20 quantum particles joined as a dodecahedron: bounds from springs

20 distinguishable particles of mass 1, except that number 20 has mass 4, move in the two-dimensional continuum at zero total momentum. They are bonded along 1–2, 1–11, 1–20, 2–3, 2–9, 3–4, 3–7, 4–5, 4–20, 5–6, 5–18, 6–7, 6–16, 7–8, 8–9, 8–15, 9–10, 10–11, 10–14, 11–12, 12–13, 12–19, 13–14, 13–17, 14–15, 15–16, 16–17, 17–18, 18–19, 19–20, and H = Σpᵢ²/2mᵢ + Σ_bonds v(r), with ħ = 1. Bound the ground-state energy E for v = ln r and v = r.

Bounds are rounded outwards (lower ones down, upper ones up), and the constants in their formulas in the safe direction. Percentages come from the printed numbers.

If the kinetic energy is at least Σap², with each p conjugate to its bond, then E is at least the sum of the lowest levels e(a) of ap² + v. The naive split divides each particle's 1/2m equally among its bonds. Any springs kr²/2 on the bonds give a split that wastes nothing: if their ground state has ⟨r²⟩ = D on a bond, then a = kD²/2 and p = Σₗ⟨rₗ·r⟩pₗ/⟨r²⟩ (optimized Hall–Post). In the tables D, a and e are rounded down in turn, and sums count each bond of a row. For k = 1 the normal modes' z = ω² solve (z − 2)⁴(z − 3)³(z − 5)³(z² − 6z + 4)²(4z⁵ − 55z⁴ + 272z³ − 583z² + 514z − 138) = 0, and are 0.466, 0.764, 0.764, 1.31, 2, 2, 2, 2, 2.60, 3, 3, 3, 4.23, 5, 5, 5, 5.15, 5.24, 5.24, so Σω = ΣD ≈ 31.65.
bonds | naive a | D | a
1–2, 1–11, 3–4, 4–5, 12–19, 18–19 | 1/6 + 1/6 = 1/3 | 1.075360 | 0.578199
1–20, 4–20, 19–20 | 1/6 + 1/24 = 5/24 | 0.833979 | 0.347760
2–3, 5–18, 11–12 | 1/6 + 1/6 = 1/3 | 1.081012 | 0.584293
2–9, 3–7, 5–6, 10–11, 12–13, 17–18 | 1/6 + 1/6 = 1/3 | 1.080165 | 0.583378
6–7, 9–10, 13–17 | 1/6 + 1/6 = 1/3 | 1.081012 | 0.584293
6–16, 7–8, 8–9, 10–14, 13–14, 16–17 | 1/6 + 1/6 = 1/3 | 1.080922 | 0.584196
8–15, 14–15, 15–16 | 1/6 + 1/6 = 1/3 | 1.080993 | 0.584272

For v = ln r, scaling gives e(a) ≥ 0.526508 + (ln a)/2. The best springs obey k ∝ 1/D, solved by iteration (0.4 s) and rounded.
bond | naive e | e at k = 1 | tuned k | D | a | e
1–2 (×6) | −0.023 | 0.2525 | 0.7 | 1.26496 | 0.56004 | 0.2366
1–20 (×3) | −0.258 | −0.0017 | 1 | 0.88269 | 0.38957 | 0.0551
2–3 (×3) | −0.023 | 0.2578 | 0.68 | 1.30164 | 0.57605 | 0.2507
2–9 (×6) | −0.023 | 0.2570 | 0.67 | 1.31430 | 0.57867 | 0.2529
6–7 (×3) | −0.023 | 0.2578 | 0.67 | 1.31930 | 0.58308 | 0.2567
6–16 (×6) | −0.023 | 0.2577 | 0.67 | 1.31957 | 0.58332 | 0.2569
8–15 (×3) | −0.023 | 0.2578 | 0.67 | 1.32025 | 0.58392 | 0.2575
Summing over bonds gives E ≥ −1.395 (naive), 6.9183 (k = 1) and 6.9384 (tuned k). Parabolas α + 1.28 kr²/2 that touch v lie above it, so envelope theory gives Σα + Σω ≤ −13.450 + 26.510 × √1.28, and E ≤ 16.543. A Gaussian with variances sD has ⟨H⟩ ≤ 6.6275/s + 15 ln s + 5.1367, so E ≤ 7.885 at s = 0.442. Write it as exp(−ρ²/4s). Any function of this hyperradius ρ sees at most −0.69764∇² + 30 ln ρ − 49.028 in 38 dimensions, the operator that reproduces those terms, so E ≤ 7.819.
Thus 6.9384 ≤ E ≤ 7.819. Relative to ⟨T⟩ = 15, the three splits fall short by 61%, 6.0% and 5.9%, and the envelope misses by 58%. Tuning the springs closes 2% of the gap left at k = 1.

For v = r, scaling gives e(a) ≥ 1.73721 a^(1/3). The best springs obey k ∝ 1/√D, solved by iteration (0.5 s) and rounded.
bond | naive e | e at k = 1 | tuned k | D | a | e
1–2 (×6) | 1.204 | 1.44725 | 0.86 | 1.150222 | 0.568894 | 1.43944
1–20 (×3) | 1.029 | 1.22164 | 1 | 0.854651 | 0.365214 | 1.24175
2–3 (×3) | 1.204 | 1.45232 | 0.86 | 1.163023 | 0.581627 | 1.45010
2–9 (×6) | 1.204 | 1.45156 | 0.86 | 1.164267 | 0.582872 | 1.45114
6–7 (×3) | 1.204 | 1.45232 | 0.86 | 1.165784 | 0.584392 | 1.45240
6–16 (×6) | 1.204 | 1.45224 | 0.86 | 1.166024 | 0.584633 | 1.45260
8–15 (×3) | 1.204 | 1.45230 | 0.85 | 1.170778 | 0.582556 | 1.45088
Summing over bonds gives E ≥ 35.595 (naive), 42.84204 (k = 1) and 42.84447 (tuned k). Parabolas α + 1.11 kr²/2 that touch v lie above it, so envelope theory gives Σα + Σω ≤ 15.512 + 29.518 × √1.11, and E ≤ 46.612. A Gaussian with variances sD has ⟨H⟩ ≤ 7.3794/s + 39.959 √s, so E ≤ 43.005 at s = 0.515. Functions of its hyperradius see at most −0.77678∇² + 6.5250 ρ in 38 dimensions, so E ≤ 42.992.
Thus 42.84447 ≤ E ≤ 42.992. Relative to the best upper bound, the three splits fall short by 17%, 0.35% and 0.34%, and the envelope misses by 8.4%. Tuning the springs closes 2% of the gap left at k = 1.